How low can the lattice energy of rigid-ion YGaO₃ be, over all crystal structures?

Ions are modelled as classical hard spheres with central point charges: Y³⁺ of radius 0.9 Å, Ga³⁺ of radius 0.6 Å and O²⁻ of radius 1.4 Å. Two ions that don't overlap have the energy Z_i Z_j/r, with r in Å, so the unit is e²/(4πε₀ Å), about 14.4 eV. The radii only define a model, which needn't reproduce a real compound. Bound E₀, the infimum of the Ewald energy per formula unit over all periodic arrangements with the composition YGaO₃, at any density and with any cell.

Bounds are rounded outwards (lower ones down, upper ones up), and the separate crystals' energies up. Gaps come from the printed bounds, as does the final percentage saved, which is rounded up.

Onsager spreads each charge over its ion's surface. By Newton's theorem no pair energy changes, and the total with the self-energies Z²/(2R) is a nonnegative field energy. So E₀ ≥ −(9/0.9 + 9/0.6 + 12/1.4)/2 ≈ −(10 + 15 + 8.5714)/2 ≥ −16.79. Shells of like sign may overlap, since that only lowers their repulsion. So the cations' shells can grow by δ if the anions' shrink by δ. The best δ solves 9/(0.9 + δ)² + 9/(0.6 + δ)² = 12/(1.4 − δ)², and δ = 0.45 gives E₀ ≥ −(9/1.35 + 9/1.05 + 12/0.95)/2 ≈ −(6.6667 + 8.5714 + 12.6316)/2 ≥ −13.94.

The contact distances are Y–Y 1.8, Y–Ga 1.5, Y–O 2.3, Ga–Ga 1.2, Ga–O 2, O–O 2.8, and the radius ratios are 0.64 and 0.43. Each structure type (or its antitype) below has its free parameters tuned within a range and is shrunk until ions touch. Only the nearest shells are listed.
type | O around Y | O around Ga | touching, to 0.5% | volume (Å³) | E, at most
tilted perovskite (c/a = 2.47) | 3 at 2.30, 6 at 2.80 | 6 at 2.00, 12 at 4.08–4.10 | Y–O, Ga–O, O–O | 59.3 | −11.495
ilmenite (c/a = 3.09) | 6 at 2.30, 3 at 3.47 | 3 at 2.00, 3 at 2.10 | Y–O, Ga–O, O–O | 62.5 | −11.436
cubic perovskite | 12 at 2.83, 24 at 4.90 | 6 at 2.00, 24 at 4.47 | Ga–O | 64.0 | −11.138
BaNiO₃ (c/a = 0.84) | 6 at 2.81, 6 at 2.87 | 6 at 2.00, 6 at 3.90 | Ga–O, O–O | 64.7 | −10.791
The first is R-3c (hexagonal axes) with a = 5.499 and c/a = 2.47, Y at (0, 0, 1/4), Ga at (0, 0, 0), O at (0.419, 0, 1/4). Separate crystals, (1/2) Y₂O₃ (corundum type, −10.881 each) + (1/2) Ga₂O₃ (corundum type, −12.260 each), give −11.570, which is lower.
The tilted perovskite type lies 2.445 above the better smearing bound. No shells overlap in it, so all of that is field energy.

More generally, replace each pair energy by a smooth h_ij(r) that is no larger beyond contact. If the matrix of Fourier transforms ĥ_ij(k) is positive semidefinite, the sum of h over all pairs and self-pairs is a sum of squares over k, so E₀ ≥ −[h_YY(0) + h_GaGa(0) + 3h_OO(0)]/2. A semidefinite program takes h_ij as a Gaussian-smoothed pair energy plus a polynomial in r² times a Gaussian, and interval arithmetic verifies it. Its dual is the relaxed optimum, a set of neighbour shells (uncertified, and counted only above 0.02 neighbours) that no crystal need have. Gaps are relative to the best lattice energy found.
method | O touching Y | O touching Ga | h_YY(0), h_GaGa(0), h_OO(0) | lower bound | gap | seconds (per Gaussian width)
ionic radii | – | – | 10.000, 15.000, 2.857 | −16.79 | 45% | –
shifted radii | – | – | 6.667, 8.571, 4.211 | −13.94 | 20% | –
degree 3 | 7.8 | 8.44 | 5.614, 6.822, 4.183 | −12.493 | 8.0% | 1.2
degree 7 | 6.77 | 7.72 | 5.284, 6.466, 4.197 | −12.171 | 5.2% | 2.4
degree 15 | 6.81 | 7.49 | 5.313, 6.487, 4.155 | −12.133 | 4.9% | 2.4
degree 23 | 6.81 | 7.49 | 5.310, 6.483, 4.157 | −12.132 | 4.9% | 7.3
So −12.132 ≤ E₀ ≤ −11.570.

nearest shells | relaxed optimum | tilted perovskite type
Y around Y | 5.39 at 3.63, 1.37 at 5.72 | 6 at 3.90, 12 at 5.50–5.53
Ga around Y | 6.46 at 3.32, 17.3 at 5.39 | 8 at 3.37–3.40, 24 at 6.45–6.49
O around Y | 6.81 at 2.30, 8.45 at 3.84 | 3 at 2.30, 6 at 2.80
Ga around Ga | 7.6 at 3.02, 1.11 at 3.84 | 6 at 3.90, 12 at 5.50–5.53
O around Ga | 7.49 at 2.00, 11.1 at 3.50 | 6 at 2.00, 12 at 4.08–4.10
O around O | 11.7 at 2.80, 12.1 at 4.25 | 4 at 2.80, 4 at 2.86
Without the hard cores between like charges, the bound falls to −12.452, and the optimum has O–O pairs at 2.51.

So forming YGaO₃ from the separate crystals above can save at most 4.9% of their lattice energy.